Enclosing the natural occupation numbers of methanethiol

Methanethiol, CH₄S, has the SMILES CS, whose order numbers its heavy atoms. The conformer taken has these (x, y, z) in Å and their images under x → −x: C1 (0, −0.23, −0.42), S2 (0, −0.10, 1.36), H on C1 (0.89, 0.21, −0.87), H on C1 (0, −1.30, −0.64), H on S2 (0, 1.23, 1.44). Ĥ is the Coulomb Hamiltonian of 8 electrons (18 more are frozen) in 7 orbitals: 2a″² 9a′² 10a′² 3a″² of Hartree–Fock (RHF) in cc-pVDZ, and the span of their 3 most occupied MP2 natural virtuals. Its rounded integrals define a finite-basis problem, not the continuum one. Energies are in mEh, with totals counted from E(RHF) = −437.725 Eh. The Fock levels are 2a″ −589 (51% on C1), 9a′ −528 (37% on C1), 10a′ −457 (69% on S2), 3a″ −353 (93% on S2), 11a′ 339 (53% on S2), 12a′ 539 and 4a″ 650. Percentages are uncertified weights of orbitals on atoms and, below, of vectors in excitations i → a of the RHF determinant (only the largest are listed).

ψ is the lowest of 254 ¹A′ states (in Cs), and n₁ ≥ … ≥ n₇ are the eigenvalues of its spin-summed one-electron density matrix. Given sharp floors L under its energy and β under the next level, bound them from the energies E and occupations of trial states φ: configuration interaction truncated by excitation rank. Bounds are rounded outwards. Widths are taken from the printed bounds; other table entries, intermediate steps and diagnostics use unrounded values.

As an exception, sums of occupations come from their rounded bounds. The margin (±) from Weyl's inequality is rounded up.

The second ¹A′ level (89% 10a′ → 11a′), rounded down, is β = 487. A verified Cholesky factorization of Ĥ − β plus a rank-one term proves that only ψ lies below it (this step needs the whole matrix, and is not timed below). A converged Temple bound gives L ≈ −33.886. By Eckart, the angle between φ and ψ has sin²θ ≤ (E − L)/(β − L). Half of any orbital's occupation is a probability, sin²α, and no measurement separates two states by more than their angle, so α moves by at most θ. By min–max this holds for each n_k.

CISD lies 0.44620 above L, so θ ≤ arcsin √(0.44620/520.886) ≈ 0.02928. Its n₅ = 0.0223 has α = 0.1059, so ψ's lies between 2 sin²(0.1059 − θ) and 2 sin²(0.1059 + θ), in [0.011, 0.037]. Its n₄ = 1.9774 has α = 1.4643, so ψ's lies between 2 sin²(1.4643 − θ) and 2 sin²(1.4643 + θ), in [1.963, 1.989]. Weyl's inequality with the trace distance gives only n₅ = 0.0223 ± 0.0586, which does not even prove it positive. The last column divides by the uncertified true n₅ = 0.0231.
φ | dimension | ms to find φ | E − L | θ ≤ | true θ (uncertified) | n₄ of φ | of ψ | n₅ of φ | of ψ | width/n₅
RHF | 1 | <0.1 | 33.9 | 0.258 | 0.16 | 2 | [1.869, 2] | 0 | [0, 0.131] | 5.7
CISD | 49 | 0.3 | 0.446 | 0.0293 | 0.013 | 1.9774 | [1.963, 1.989] | 0.0223 | [0.011, 0.037] | 1.1
CISDT | 131 | 0.9 | 0.364 | 0.0265 | 0.012 | 1.9773 | [1.964, 1.988] | 0.0224 | [0.012, 0.035] | 1.0
CISDTQ | 218 | 2 | 0.00140 | 0.00165 | 0.00061 | 1.9766 | [1.9759, 1.9774] | 0.0231 | [0.0224, 0.0239] | 0.065
CISDTQ5 | 248 | 3 | 0.000789 | 0.00124 | 0.00044 | 1.9766 | [1.9760, 1.9772] | 0.0231 | [0.0226, 0.0237] | 0.048

With CISDTQ5's θ ≤ 0.00124:
occupation | φ's natural orbital | in φ | α | in ψ
n₁ | 95% 2a″ | 1.9992 | 1.5503 | [1.99905, 1.99926]
n₂ | 75% 9a′ | 1.9941 | 1.5162 | [1.99377, 1.99432]
n₃ | 95% 3a″ | 1.9810 | 1.4731 | [1.98047, 1.98144]
n₄ | 75% 10a′ | 1.9766 | 1.4625 | [1.9760, 1.9772]
n₅ | 68% 11a′ | 0.0231 | 0.1077 | [0.0226, 0.0237]
n₆ | 68% 12a′ | 0.0150 | 0.0868 | [0.01459, 0.01545]
n₇ | 100% 4a″ | 0.0111 | 0.0744 | [0.01070, 0.01144]

The weak occupations, from n₅ on, add up to [0.0478, 0.0506], while 8 less the others gives [0.0477, 0.0508]. Between 0.02 and 1.98, a common rule for choosing active orbitals, lie n₄ to n₅, and provably no others. Lowering L by 0.1 would widen n₅ to [0.017, 0.030], by 1 to [0.008, 0.046] and by 10 to [0, 0.119].

Varying C1–S2 (moving its two sides rigidly), with new orbitals, CISDTQ5 gives:
C1–S2 | E − L | β − L | θ ≤ | n₄ of φ | of ψ | n₅ of φ | of ψ
1.50 Å | 0.000686 | 575 | 0.00110 | 1.9810 (3a″) | [1.98056, 1.98142] | 0.0178 (12a′) | [0.01742, 0.01825]
1.78 Å | 0.000789 | 521 | 0.00124 | 1.9766 (10a′) | [1.9760, 1.9772] | 0.0231 (11a′) | [0.0226, 0.0237]
2.10 Å | 0.00235 | 416 | 0.00239 | 1.9534 (10a′) | [1.9520, 1.9549] | 0.0464 (11a′) | [0.0449, 0.0479]

So n₅ rises at each step from 1.50 Å to 2.10 Å.